Zero-point energy of ³²S⁷⁹Br⁺ from local energies

The ³Σ⁻ state of ³²S⁷⁹Br⁺, not rotating and with electron spin ignored, is modelled in cm⁻¹ on the whole line by

H = −2.141 d²/dx² + V, V = 33690y² + 900y³ + 1300y⁴, y = 1 − e⁻ˣ < 1.

Here x = 1.7(r − 2.048) for a bond length r in Å, and the reduced mass 22.754 u gives the kinetic coefficient K = 2.141. V was fitted to CCSD(T)/def2-TZVPP energies from 1.86 to 2.33 Å (rms error 0.5 cm⁻¹ about its unrounded minimum) and made to keep a single well outside that range; the rounded numbers define H.

Enclose the lowest eigenvalue E₀, and test the spectroscopic formulas for ³²S⁷⁹Br⁺ against it. All claims are about this model, not about experiment.

Bounds, including any figure marked "at least", are rounded outwards (lower ones down, upper ones up). Slacks and percentages come from the printed numbers.

Expanding, V = 33690(x² − 0.9733x³ + 0.5818x⁴ + …). Perturbation theory then gives levels Y₀₀ + ωₑ(v + ½) − ωₑxₑ(v + ½)², with ωₑ = 2√(2.141·33690) = 537.141657, ωₑxₑ = 1.934150 and Dunham's constant Y₀₀ = 0.023497.

A Morse curve D(y − η)² has levels (2v + 1)√(KD)(1 − η) − K(v + ½)². With D = 33548 and η = −7.2×10⁻⁵, V minus that curve is about −0.0001739 − 4.831y + 142y² + 900y³ + 1300y⁴, which is at least −0.038 (lowest at y = 0.015). So

E₀ ≥ √(2.141·33548)·1.000072 − 2.141/4 − 0.038 ≥ 267.45.

For A = d/dx + W(y), H = K A†A + U with U = V − KW² + K(1 − y)dW/dy, so E₀ ≥ min U. A linear W repeats the Morse comparison. A term wy² in W would cancel the 900y³ at w ≈ 1.68, and keeps U bounded below for |w| < √(1300/2.141) = 24.6. Take

W = −0.48665 + 125.454y + 1.674y²,
U ≈ 268.09 − 0.003472y − 10.25y² + 0.7372y³ + 1294y⁴.

U has minima 268.0697 at y = −0.063 and 268.0696 at y = 0.063, so E₀ ≥ 268.069. That removes 94% of the Morse bound's slack. It is still 0.042 under the best upper bound below, 268.1106191. In an uncertified grid solution the discarded K⟨A†A⟩ accounts for 1.8×10⁻⁵ cm⁻¹, and the rest is the mean of U above the bound.

From above, take φ = exp(−125.02x − 125.5e⁻ˣ). Integrating by parts, 251⟨yⁿ⁺¹⟩ = (0.96 − n)⟨yⁿ⟩ + n⟨yⁿ⁻¹⟩, so ⟨y⟩ = 0.003825, ⟨y²⟩ = 0.00398345423, ⟨y³⟩ = 1.3971×10⁻⁵ and ⟨y⁴⟩ = 4.7497×10⁻⁵. The kinetic energy is 2.141·125.02/2, and

E₀ ≤ ⟨H⟩ ≈ 133.833910 + 134.202573 + 0.012574 + 0.061747, at most 268.11081.

The local energy Hφ/φ ≈ 268.202 − 10.75y − 31.29y² + 900y³ + 1300y⁴ has variance σ² = 0.29360. Also V ≥ 33500y², which puts E₁ above 798.6. Temple's inequality, E₀ ≥ ⟨H⟩ − σ²/(E₁ − ⟨H⟩), then lowers ⟨H⟩ by 0.29360/(798.6 − 268.11081) ≈ 0.000553, to E₀ ≥ 268.11024.

Now multiply φ by a polynomial F(y). Any positive ψ gives Barta's bound E₀ ≥ min Hψ/ψ, which is the factorization with W = −ψ′/ψ; a linear program chooses F for it. Temple's bound uses the F of lowest energy (Ritz's). Each slack is the distance below 268.1106191, relative to the anharmonic shift |E₀ − ωₑ/2| = 0.460.

degree ≤ | Barta | slack | Temple | slack | Ritz (upper) | time
0 | 233.68 | 7480% | 268.11024 | 0.082% | 268.11081 | 300 ms
2 | 267.62 | 107% | 268.11026 | 0.078% | 268.11080 | 400 ms
4 | 268.041 | 15% | 268.1106182 | 0.00020% | 268.1106193 | 400 ms
6 | 268.1084 | 0.48% | 268.1106190 | 2.2×10⁻⁵% | 268.1106191 | 800 ms
8 | 268.110579 | 0.0087% | 268.1106190 | 2.2×10⁻⁵% | 268.1106191 | 2.5 s

Barta's certificate for degree ≤ 6 is F = 1 + 0.006812y + 0.02202y² − 0.5379y³ − 1.015y⁴ − 0.697y⁵ + 1.222y⁶. Its local energy dips to 268.10841 at y = −0.123, 268.10843 at y = −0.010 and 268.10841 at y = 0.095, while φ has an rms width of 0.063 in y. Sturm's theorem shows that neither F nor (H − 268.1084)(Fφ)/φ has a root with y ≤ 1.

Barta's bound passes Temple's for φ alone at degree 8. For ³²S⁷⁹Br⁺ the best enclosure is 268.1106190 ≤ E₀ ≤ 268.1106191 cm⁻¹. Hence ωₑ/2 = 268.571 is too high by at least 0.46, ωₑ/2 − ωₑxₑ/4 = 268.0873 is too low by at least 0.023 and ωₑ/2 − ωₑxₑ/4 + Y₀₀ = 268.110788 is too high by at least 0.00016.

Gaps and ratios use the printed bounds unless stated. Intermediate decimals and uncertified values are each rounded from full precision. The final lower bound is the table's at degree 6, and the worked certificates are lower rungs.